Weighted clusters for the spin-1 Heisenberg model on the stacked trellis lattice, J = (0.5, 1, −0.4, 0.5)

Spins 1 sit on the infinite stacked trellis lattice (identical layers directly above each other). Its 3D cell has two sites (A1, A2), and A1(1,0,0) is A1 shifted by (1,0,0) cells. Each cell's seven bonds form four symmetry classes:
class 1, J₁ = 0.5: A1–A1(1,0,0), A2–A2(1,0,0) (in a layer, making chains)
class 2, J₂ = 1: A1–A2, A1–A2(1,0,0) (in a layer, making chains)
class 3, J₃ = −0.4: A1–A2(0,1,0) (in a layer, making dimers)
class 4, J₄ = 0.5: A1–A1(0,0,1), A2–A2(0,0,1) (between layers, making chains)
H = Σ J Sᵢ·Sⱼ counts each bond once, with ħ = 1. Bound the ground-state energy per site, e.

Bounds are rounded outwards (lower ones down, upper ones up). Unless stated otherwise, gaps and percentages come from the printed numbers.

Let c₁, c₂, c₃, c₄ be the means of ⟨S·S⟩ over each class. Then e = 0.5 c₁ + c₂ − 0.2 c₃ + 0.5 c₄. Adding angular momenta shows −c₃ ≥ −1 on a bond, 2c₄ ≥ −3 on a two-arm star (A1, A1(0,0,1), A1(0,0,−1)) and c₁ + 2c₂ ≥ −3 on a triangle (A1, A2, A2(1,0,0)). Multiplying by 0.2, 0.25 and 0.5 and summing gives e ≥ −2.4500.

Any state bounds e from above. These repeat a unit along the given cell vectors, perhaps with commuting or disjoint gates on top, so that interval arithmetic can evaluate them on the infinite lattice.
optimized unit | repeated by | e ≤
twelve unentangled spins | (2,−1,0) (1,1,0) (0,0,2) | −1.45 + 10⁻⁶
twelve spins with 42 commuting gates exp(−iθSᶻSᶻ), one a bond, in local axes | (2,−1,0) (1,1,0) (0,0,2) | −1.6091
two 6-site clusters | (2,−1,0) (1,1,0) (0,0,2) | −1.5528
two 6-site clusters joined by two 3-site gates | (2,−1,0) (1,1,0) (0,0,2) | −1.5759

For Anderson's cluster bound, spread one cell's total couplings, 1 for c₁, 2 for c₂, −0.4 for c₃ and 1 for c₄, over the matching terms in a cluster, to make an operator W. Averaged over its symmetry copies, ⟨W⟩ = 2e in the ground state, so e ≥ λ/2 for its lowest eigenvalue λ. The weights can be tuned, and other terms added with weights that cancel over equivalent places, since neither changes that average. These are four of 18 clusters tried with tuned weights, each the best trade-off of bound and simplicity in its size range, except III, picked as a weaker contrast:
I, A1 with six of its seven neighbours: A1, A2, A2(1,0,0), A1(−1,0,0), A2(0,1,0), A1(0,0,1), A1(0,0,−1)
II, A1 with its seven neighbours: A1, A2(0,1,0), A2, A2(1,0,0), A1(1,0,0), A1(−1,0,0), A1(0,0,1), A1(0,0,−1)
III, a triangle with five of its 13 neighbours: A1, A2, A2(1,0,0), A2(0,1,0), A1(0,0,1), A1(0,0,−1), A2(−1,0,0), A2(2,0,0)
IV, A1 with its seven neighbours and two further sites: A1, A2(0,1,0), A2, A2(1,0,0), A1(1,0,0), A1(−1,0,0), A1(0,0,1), A1(0,0,−1), A2(1,1,0), A2(−1,1,0)

The table has certified lower bounds on e, with the number of free weights in brackets. The gap is from a row's best bound to the best trial state's energy, relative to that energy's magnitude, 1.6091.
cluster | sites | bonds by class | equal weights | tuned weights | added pair terms | added four-site terms | gap | seconds
I | 7 | 2+3+1+2 | −2.1231 | −1.8871 (3) | −1.8537 (10) | −1.8427 (20) | 15% | 0.5
II | 8 | 3+4+1+2 | −2.0463 | −1.8369 (2) | −1.8245 (4) | none free | 13% | 0.7
III | 8 | 3+2+1+2 | −2.4205 | −2.0289 (1) | −1.9675 (2) | none free | 22% | 0.5
IV | 10 | 5+4+3+2 | −2.2046 | −1.8144 (4) | −1.7945 (14) | not run | 12% | 14
On IV, tuned weights close 66% of the gap from −2.2046 and added pair terms 3.3%. The 7 sites of I beat the 8 of III by 0.1248.

Number the sites of IV from 1 to 10. Each row's terms share its weight evenly.
for | terms | equal weight | mean in a ground state of that W | tuned weight
c₁ | 1–5, 1–6 | 0.4 | 0.433 | 0.74
c₁ | 2–9, 2–10 | 0.4 | −1.443 | −0.03
c₁ | 3–4 | 0.2 | −0.141 | 0.29
c₂ | 1–3, 1–4 | 1 | −0.569 | 1.43
c₂ | 3–6, 4–5 | 1 | −1.846 | 0.57
c₃ | 1–2 | −2/15 | 0.361 | −0.02
c₃ | 5–9, 6–10 | −4/15 | 0.364 | −0.38
c₄ | 1–7, 1–8 | 1 | −1.417 | 1
Equal weights let c₂ be −1.846 on 3–6 but −0.569 on the equivalent 1–3. Tuning gives these two terms the weights 0.29 and 0.72, and both means become −0.774 in a mixture of the tuned W's lowest states. For total Sᶻ = 2, 3, 4, 5, 6, W's lowest levels are −3.6300, −3.6300, −3.6300, −3.6293, −3.6293, and no other sector goes below the least of them. With these rounded weights, interval Cholesky factorization proves W ≥ −3.6301, so e ≥ −1.8151. The table's −1.8144 comes from a separate certificate, with the weights tuned to seven decimals.

That optimum still tells apart operators that the lattice makes equivalent. Added terms equalize the sets (a), (b) and (c) in turn, each the best of up to four tried, using three of the ten further free weights.
set | added terms | mean just before its turn | weight
(a) | (S·S)² on 1–3, 1–4 | 1.642 | 0.07
(a) | (S·S)² on 3–6, 4–5 | 1.473 | −0.07
(b) | S·S on 1–9, 1–10 | −0.269 | 0.192
(b) | S·S on 2–5, 2–6 | −0.474 | −0.192
(c) | S·S on 2–3, 2–4 | −0.696 | −0.175
(c) | S·S on 3–10, 4–9 | −0.486 | 0.175
The eight earlier weights are now 0.768, −0.008, 0.24, 1.597, 0.403, −0.455, 0.055, 1. With this rounding, W ≥ −3.5924, so e ≥ −1.7962, a gain of 0.0189. With unrounded weights, the three steps bring 33%, 14% and 53% of the gain. The table's −1.7945 comes from a separate certificate, with all 14 free weights tuned to seven decimals.

The best lower bound is the table's entry for IV with added pair terms, whose certificate isn't printed. So −1.7945 ≤ e ≤ −1.6091, which is 0.1591 to 0.3445 below the unentangled state's −1.45. Diagonalizing 10 sites with periods (2,0,−1) (1,−1,1) (0,1,1) gives an uncertified −1.6555.
uncertified mean | optimum of cluster IV | best trial state | difference × coefficient in e
c₁ | −0.3955 | −0.5253 | −0.0649
c₂ | −0.8012 | −0.6311 | 0.1701
c₃ | 0.9639 | 0.8980 | 0.0132
c₄ | −1.2055 | −1.0716 | 0.0670
The last column adds up to 0.1854, which is cluster IV's gap.

Retuning cluster II, without added terms, at other values of J₄ gives these bounds, beside its uncertified means:
J₄ | e ≥ | c₁ | c₂ | c₃ | c₄
−0.1 | −1.3982 | −0.60 | −0.84 | 0.93 | 0.76
0.1 | −1.4029 | −0.57 | −0.84 | 0.95 | −0.85
0.3 | −1.6041 | −0.48 | −0.84 | 0.98 | −1.11
0.7 | −2.0863 | −0.45 | −0.77 | 0.99 | −1.28
0.9 | −2.3466 | −0.46 | −0.73 | 0.99 | −1.32
1.3 | −2.8873 | −0.46 | −0.67 | 0.98 | −1.38
Used as a trial state at another J₄, the original ground state has energy e + (c₄)(J₄ − 0.5), which can't be below that row's bound. Since e ≤ −1.6091, J₄ = 1.3 gives c₄ ≥ (−2.8873 + 1.6091)/0.8 ≥ −1.598 and J₄ = 0.1 gives c₄ ≤ (−1.4029 + 1.6091)/(−0.4) ≤ −0.515.